An electron in a layer with image forces, an electric field and a magnetic field: hypervirial bounds

In effective atomic units, H = −½ d²/dz² − 0.25/z + 0.02z + 0.005(z − 3)² acts in the 1D continuum region 0 < z < 6, with ψ = 0 on both walls. The 1/z term is the attraction to an image charge. The electric force is 0.02, towards the left wall. A magnetic field B = 0.1 lies in the plane of the walls, and the momentum along them centres its parabola at z = 3. Use moments of the density to locate E, the second level, and its force on the wall at z = R = 6, meaning −∂E/∂R at fixed potential.

Bounds, including intermediate ones, are rounded outwards (lower ones down, upper ones up). Gaps come from the printed numbers.

With z = 6x and e = 72E, u = ψ obeys −u″ + Qu = eu, where Q = −3/x + 81/25 − (108/25)x + (324/25)x². Let ∫u² dx = 1 and w = u′(1)². For g(0) = 0, the commutator with g∂ + ∂g gives ⟨Dg⟩ = g(1)w, where Dg = ½g‴ + 2(e − Q)g′ − Q′g. So
  g = x: w = 2e + 3⟨1/x⟩ − 162/25 + (324/25)⟨x⟩ − (1296/25)⟨x²⟩
  g = x²: w = 4e⟨x⟩ + 9 − (324/25)⟨x⟩ + (108/5)⟨x²⟩ − (1944/25)⟨x³⟩
  g = x³: w = 6e⟨x²⟩ + 3 + 15⟨x⟩ − (486/25)⟨x²⟩ + (756/25)⟨x³⟩ − (2592/25)⟨x⁴⟩
  g = x⁴: w = 8e⟨x³⟩ + 12⟨x⟩ + 21⟨x²⟩ − (648/25)⟨x³⟩ + (972/25)⟨x⁴⟩ − (648/5)⟨x⁵⟩
  g = x⁵: w = 10e⟨x⁴⟩ + 30⟨x²⟩ + 27⟨x³⟩ − (162/5)⟨x⁴⟩ + (1188/25)⟨x⁵⟩ − (3888/25)⟨x⁶⟩
  g = x⁶: w = 12e⟨x⁵⟩ + 60⟨x³⟩ + 33⟨x⁴⟩ − (972/25)⟨x⁵⟩ + (1404/25)⟨x⁶⟩ − (4536/25)⟨x⁷⟩
  g = x⁷: w = 14e⟨x⁶⟩ + 105⟨x⁴⟩ + 39⟨x⁵⟩ − (1134/25)⟨x⁶⟩ + (324/5)⟨x⁷⟩ − (5184/25)⟨x⁸⟩
  g = x⁸: w = 16e⟨x⁷⟩ + 168⟨x⁵⟩ + 45⟨x⁶⟩ − (1296/25)⟨x⁷⟩ + (1836/25)⟨x⁸⟩ − (5832/25)⟨x⁹⟩
If Dg > 0 inside and g(1) ≤ 0, the two sides have opposite signs, so no level has that e. Dg is linear in e, so checking two energies excludes all between. The windows below are placed knowing the levels, from local-energy bounds.

g = −6x² + 31x³ − 55x⁴ + 41x⁵ − 11x⁶ has g(1) = 0 and
  x·Dg = e(−24x² + 186x³ − 440x⁴ + 410x⁵ − 132x⁶) + 39x − (2931/25)x² − (16431/25)x³ + (16383/5)x⁴ − (176097/25)x⁵ + 9504x⁶ − (174852/25)x⁷ + (49896/25)x⁸.
At e = 13 that is 39x − (10731/25)x² + (44019/25)x³ − (12217/5)x⁴ − (42847/25)x⁵ + 7788x⁶ − (174852/25)x⁷ + (49896/25)x⁸, which stays above 0.58x on 0 < x < 1, coming closest near x = 0.60.
At e = 19 that is 39x − (14331/25)x² + (71919/25)x³ − (25417/5)x⁴ + (18653/25)x⁵ + 6996x⁶ − (174852/25)x⁷ + (49896/25)x⁸, which stays above 0.19x on 0 < x < 1, coming closest near x = 0.71.
This excludes 13 ≤ e ≤ 19.

g = 2x − 23x² − 48x³ + 721x⁴ − 2018x⁵ + 2505x⁶ − 1479x⁷ + 340x⁸ has g(1) = 0 and
  x·Dg = e(4x − 92x² − 288x³ + 5768x⁴ − 20180x⁵ + 30060x⁶ − 20706x⁷ + 5440x⁸) + 6 − (9099/25)x + 8256x² − (1126659/25)x³ + (1936566/25)x⁴ + (644058/25)x⁵ − (7182309/25)x⁶ + (2684538/5)x⁷ − 567972x⁸ + (8291376/25)x⁹ − (396576/5)x¹⁰.
At e = 21 that is 6 − (6999/25)x + 6324x² − (1277859/25)x³ + (4964766/25)x⁴ − (9950442/25)x⁵ + (8599191/25)x⁶ + (510408/5)x⁷ − 453732x⁸ + (8291376/25)x⁹ − (396576/5)x¹⁰, which stays above 0.16 on 0 < x < 1, coming closest near x = 0.41.
At e = 29 that is 6 − (6199/25)x + 5588x² − (1335459/25)x³ + (6118366/25)x⁴ − (13986442/25)x⁵ + (14611191/25)x⁶ − (317832/5)x⁷ − 410212x⁸ + (8291376/25)x⁹ − (396576/5)x¹⁰, which stays above 0.46 on 0 < x < 1, coming closest near x = 0.69.
This excludes 21 ≤ e ≤ 29.

Local-energy bounds show that the second level is the only one between e = 29 and 59, with the next Δ ≈ 48.3 higher. For each degree of g, linear programs extend chains of excluded windows inwards from those two values until the steps become small, each aimed part of the way to the known level and checked exactly. On what is left, any g with g(1) = 1 puts w between the extremes of Dg.
degree | new windows | e ≥ | e ≤ | gap/Δ | w ≥ | w ≤ | seconds
4 | 0 | 29 | 59 | 0.62 | – | – | 0.06
6 | 0 | 29 | 59 | 0.62 | – | – | 0.08
8 | 3 | 31 | 59 | 0.58 | – | – | 0.2
10 | 10 | 34.0 | 43.7 | 0.20 | 60 | 82 | 0.4
12 | 15 | 35.0 | 37.4 | 0.050 | 62.7 | 68.2 | 0.6
14 | 11 | 35.1 | 36.4 | 0.027 | 62.8 | 65.7 | 0.6
16 | 11 | 35.13 | 35.92 | 0.016 | 62.8 | 64.8 | 0.7
The best of these give 0.487 ≤ E ≤ 0.499, and the force w/(2R³) = w/432 lies between 0.1453 and 0.1500.

The eigenfunction has e ≈ 35.22, ⟨1/x⟩ ≈ 3.233, ⟨x⟩ ≈ 0.5111 and ⟨x²⟩ ≈ 0.3318 (uncertified), so the first relation reads w ≈ 70.44 + 9.70 − 6.48 + 6.62 − 17.20 ≈ 63.1.